H in a magnetic field of 4 and in a cavity of radius 2, m = −1: a lower bound from the local energy, built term by term

An electron moves at distance r from a charge 1 fixed at the origin, and at distance ρ from the z axis. A magnetic field of strength 4 is parallel to z. In the symmetric gauge, and with spin left out, it adds 4²/8 times the squared distance from the axis, and 4/2 times the angular momentum about it. A hard wall confines it to r ≤ 2. E is the lowest level with angular momentum −1 about the z axis. In atomic units
  H = −∇²/2 + V, with V = −1/r − 2 + 2ρ².
A large variational calculation gives E ≈ 1.47961 (computed). The task is to prove a lower bound without a basis set.

The configurations are 0 ≤ ρ ≤ r ≤ 2. The lowest state is unique and has no nodes beyond those that its symmetry forces, so it is χ times a function of r and ρ, where χ = x − iy. As ∇²χ = 0, ∇²(χf) = χΔf, where Δf = ∇²f + 2∇χ·∇f/χ. Then
  |∇r|² = 1, |∇ρ|² = 1, ∇r·∇ρ = ρ/r, Δr = 4/r, Δρ = 3/ρ.

The local energy of φ = χ exp(−S) is
  W = Hφ/φ = V + ΔS/2 − |∇S|²/2.
For any state ψ of this form, integration by parts gives ⟨ψ|H − W|ψ⟩ = ∫|∇ψ − ψ∇φ/φ|²/2 ≥ 0, so E ≥ inf W (Barta's inequality). Here S must be finite inside the region. It may have cusps, but no kink across a surface, which would add a delta function to W. W is concave in the coefficients of S, so optimizing them is a convex problem with one constraint for each configuration, and only a few constraints are active. Adding a multiple of f to S changes W at the rate Δf/2 − ∇S·∇f. It can raise the best bound by at most its coefficient times the sum of these rates, weighted by the active constraints' Lagrange multipliers. Limits are for ε → 0⁺. Where W diverges, the constraint is that its leading coefficient is not negative, and the rates are those of that coefficient. The rates use the printed coefficients. Multipliers and optimized values are only computed. The multipliers add up to 1, apart from those where W diverges, and negligible ones are left out. “Proved” means that W ≥ the bound, with its denominators cleared, was verified rigorously for all configurations by Bernstein subdivision. Proved bounds are rounded down, and the gaps and their percentages come from the bounds and E as printed.

Start with S = αr + β ln(4 − r²), for which
  W = (2α − 1)/r − 2 + 2ρ² − 5β/(4 − r²) − 2βr²/(4 − r²)² − (α − 2βr/(4 − r²))²/2.
With β = −1 and α = 0.8, E ≥ −0.7 is proved, which leaves a gap of 2.2 to the computed E.
At the optimum, the active constraints are:
  (1) r = 1.17, ρ = 0 (along the axis): multiplier 1
  (2) r = 2 − ε, ρ = 0 (at the wall, along the axis): ε²W → −β²/2 − β/2, multiplier 1.6
Constraint (1) lies on ρ = 0, where
  W = (2α − 1)/r − 2 − 5β/(4 − r²) − 2βr²/(4 − r²)² − (α − 2βr/(4 − r²))²/2.

Each new term comes from a scan of simple ones, with constants sized from the variational wave function. Every candidate in turn is added, with all the coefficients roughly optimized, and one is picked by how much of the gap it closes, with a penalty for a long Δf. The other candidates shown are sampled afterwards, favouring those that gain, but leaving out any that beat it or nearly tie. Pairs of the candidates shown are tried too, though some may be skipped. A pair is kept only if it looks clearly better than those tried that include the term picked and have no tiny coefficient. The search also tries dropping a term that it added earlier, or changing any constant in it. These tries are reported only when they are adopted.

Round 1. About 70 candidates are tried for a term γf, including these:
  f = ln(0.3 + r²), Δf = 10/(0.3 + r²) − 4r²/(0.3 + r²)².
  f = ρ², Δf = 8.
  f = ρ³/r², Δf = 15ρ/r² − 14ρ³/r⁴.
  f = ρ⁴/r, Δf = 24ρ²/r − 10ρ⁴/r³.
With all the coefficients optimized again:
  f | rates at (1), (2) | weighted sum | best γ | bound
  ln(0.3 + r²) | −0.36, 0 | −0.36 | −0.41 | −0.48
  ρ² | 4, 0 | 4 | 0.56 | 1.29
  ρ³/r² | 0, 0 | 0 | no gain (meaning under about 1% of what is left to gain)
  ρ⁴/r | 0, 0 | 0 | no gain
Keep ρ², so that S = αr + β ln(4 − r²) + γρ².
With γ = 0.56, β = −0.66 and α = 0.77, E ≥ 1.277 is proved, which leaves a gap of 0.20.
At the optimum, the active constraints are:
  (1) r = 0.85, ρ = 0.85 (perpendicular to the axis): multiplier 0.73
  (2) r = 1.1, ρ = 0 (along the axis): multiplier 0.2
  (3) r = 1.79, ρ = 1.79 (perpendicular to the axis): multiplier 0.07
Constraint (1) lies on r = ρ, where
  W = (2α − 1)/ρ + 4γ − 2 + 2ρ² − 5β/(4 − ρ²) − 2βρ²/(4 − ρ²)² − (α + 2γρ − 2βρ/(4 − ρ²))²/2.

Round 2. About 70 candidates are tried for a term δf, including these:
  f = ρ⁴/r², Δf = 24ρ²/r² − 18ρ⁴/r⁴.
  f = ρ⁴/(3 + r)², Δf = 24ρ²/(3 + r)² − 24ρ⁴/(r(3 + r)³) + 6ρ⁴/(3 + r)⁴.
  f = ρ²/(1 + r), Δf = 8/(1 + r) − 8ρ²/(r(1 + r)²) + 2ρ²/(1 + r)³.
  f = ρ⁴/(3 + r), Δf = 24ρ²/(3 + r) − 12ρ⁴/(r(3 + r)²) + 2ρ⁴/(3 + r)³.
  f = r/(2 + ρ²), Δf = 8(2 − 2r² + ρ²)/(r(2 + ρ²)³).
  f = ln(1 + r² − ρ²), Δf = 2/(1 + r² − ρ²) − 4r²/(1 + r² − ρ²)² + 4ρ²/(1 + r² − ρ²)².
  f = ρ²/(0.3 + r), Δf = 8/(0.3 + r) − 8ρ²/(r(0.3 + r)²) + 2ρ²/(0.3 + r)³.
With all the coefficients optimized again:
  f | rates at (1), (2), (3) | weighted sum | best δ | bound
  ρ⁴/r² | −0.51, 0, −18 | −1.6 | −0.0064 | 1.294
  ρ⁴/(3 + r)² | 0.16, 0, −3.6 | −0.14 | −0.33 | 1.304
  ρ²/(1 + r) | −0.18, 1.9, −4.3 | −0.052 | no gain
  ρ⁴/(3 + r) | 0.77, 0, −18 | −0.70 | −0.092 | 1.313
  r/(2 + ρ²) | −0.058, −0.84, 0.24 | −0.19 | −0.90 | 1.365
  ln(1 + r² − ρ²) | 1, −1.3, 1 | 0.54 | 0.061 | 1.300
  ρ²/(0.3 + r) | −0.54, 2.9, −5.0 | −0.16 | −0.033 | 1.288
Keep r/(2 + ρ²), so that S = αr + β ln(4 − r²) + γρ² + δr/(2 + ρ²).
With δ = −0.9, γ = 0.44, β = −0.68 and α = 1.092, E ≥ 1.364 is proved, which leaves a gap of 0.12.
At the optimum, the active constraints are:
  (1) r = 1.04, ρ = 0.85 (at 55° to the axis): multiplier 0.79
  (2) r = 0.54, ρ = 0 (along the axis): multiplier 0.14
  (3) r = 1.78, ρ = 1.78 (perpendicular to the axis): multiplier 0.07

Round 3. About 70 candidates are tried for a term ηf, including these:
  f = ρ²/r, Δf = 8/r − 6ρ²/r³.
  f = ρ³/r, Δf = 15ρ/r − 8ρ³/r³.
  f = ρ²/(r(3 + r)), Δf = 8/(r(3 + r)) − 6ρ²/(r³(3 + r)) − 6ρ²/(r²(3 + r)²) + 2ρ²/(r(3 + r)³).
  f = r/(0.3 + ρ²), Δf = 120(3 − 20r² + 10ρ²)/(r(3 + 10ρ²)³).
  f = ρ⁶, Δf = 48ρ⁴.
With all the coefficients optimized again:
  f | rates at (1), (2), (3) | weighted sum | best η | bound
  ρ²/r | 0.039, 7.4, −5.0 | 0.72 | 0.034 | 1.386
  ρ³/r | 0.97, 0, −16 | −0.35 | −0.010 | 1.367
  ρ²/(r(3 + r)) | −0.016, 2.1, −0.73 | 0.23 | 0.10 | 1.386
  r/(0.3 + ρ²) | 0.75, −14, 1.3 | −1.3 | −0.0046 | 1.368
  ρ⁶ | 7.3, 0, −360 | −19 | −0.0045 | 1.402
Keep ρ⁶, so that S = αr + β ln(4 − r²) + γρ² + δr/(2 + ρ²) + ηρ⁶.
With η = −0.005, δ = −0.7, γ = 0.45, β = −0.85 and α = 0.96, E ≥ 1.399 is proved, which leaves a gap of 0.081.
At the optimum, the active constraints are:
  (1) r = 0.91, ρ = 0.83 (at 66° to the axis): multiplier 0.81
  (2) r = 1.72, ρ = 1.41 (at 55° to the axis): multiplier 0.11
  (3) r = 0.54, ρ = 0 (along the axis): multiplier 0.08

Round 4. About 70 candidates are tried for a term ζf, including these:
  f = rρ²/(1 + r), Δf = 8r/(1 + r) + 8ρ²/(r(1 + r)) − 10ρ²/(1 + r)² + 2rρ²/(1 + r)³.
  f = ln(3 + r²), Δf = 10/(3 + r²) − 4r²/(3 + r²)².
  f = ln(0.3 + ρ), Δf = 3/(ρ(0.3 + ρ)) − 1/(0.3 + ρ)². It makes εW → 5ζ at r = 1, ρ = ε, so ζ ≥ 0.
  f = ρ⁶/r⁵, Δf = 48ρ⁴/r⁵ − 50ρ⁶/r⁷.
  f = ρ²/r.
One more from the sample is left out, because its weighted sum of rates is unreliable.
With all the coefficients optimized again:
  f | rates at (1), (2), (3) | weighted sum | best ζ | bound
  rρ²/(1 + r) | 0.71, −5.8, 1.4 | 0.049 | 0.080 | 1.403
  ln(3 + r²) | 0.25, −2.0, 1.2 | 0.079 | 0.33 | 1.422
  ln(0.3 + ρ) | −0.53, −2.0, +∞ | +∞ | 0.0025 | 1.403
  ρ⁶/r⁵ | 0.73, −0.49, 0 | 0.54 | no gain
  ρ²/r | −0.27, −2.7, 7.4 | 0.076 | no gain
Keep ln(3 + r²), so that S = αr + β ln(4 − r²) + γρ² + δr/(2 + ρ²) + ηρ⁶ + ζ ln(3 + r²).
With ζ = 0.33, η = −0.005, δ = −0.4, γ = 0.48, β = −0.852 and α = 0.701, E ≥ 1.42 is proved, which leaves a gap of 0.060.

In all, S = 0.701r − 0.852 ln(4 − r²) + 0.48ρ² − 0.4r/(2 + ρ²) − 0.005ρ⁶ + 0.33 ln(3 + r²)
gives E ≥ 1.42. The gap is 2.7% of the first one. Optimized, all the terms give 1.422, and leaving out one that was added earlier would give:
  without ρ²: 1.11
  without r/(2 + ρ²): 1.412
  without ρ⁶: 1.375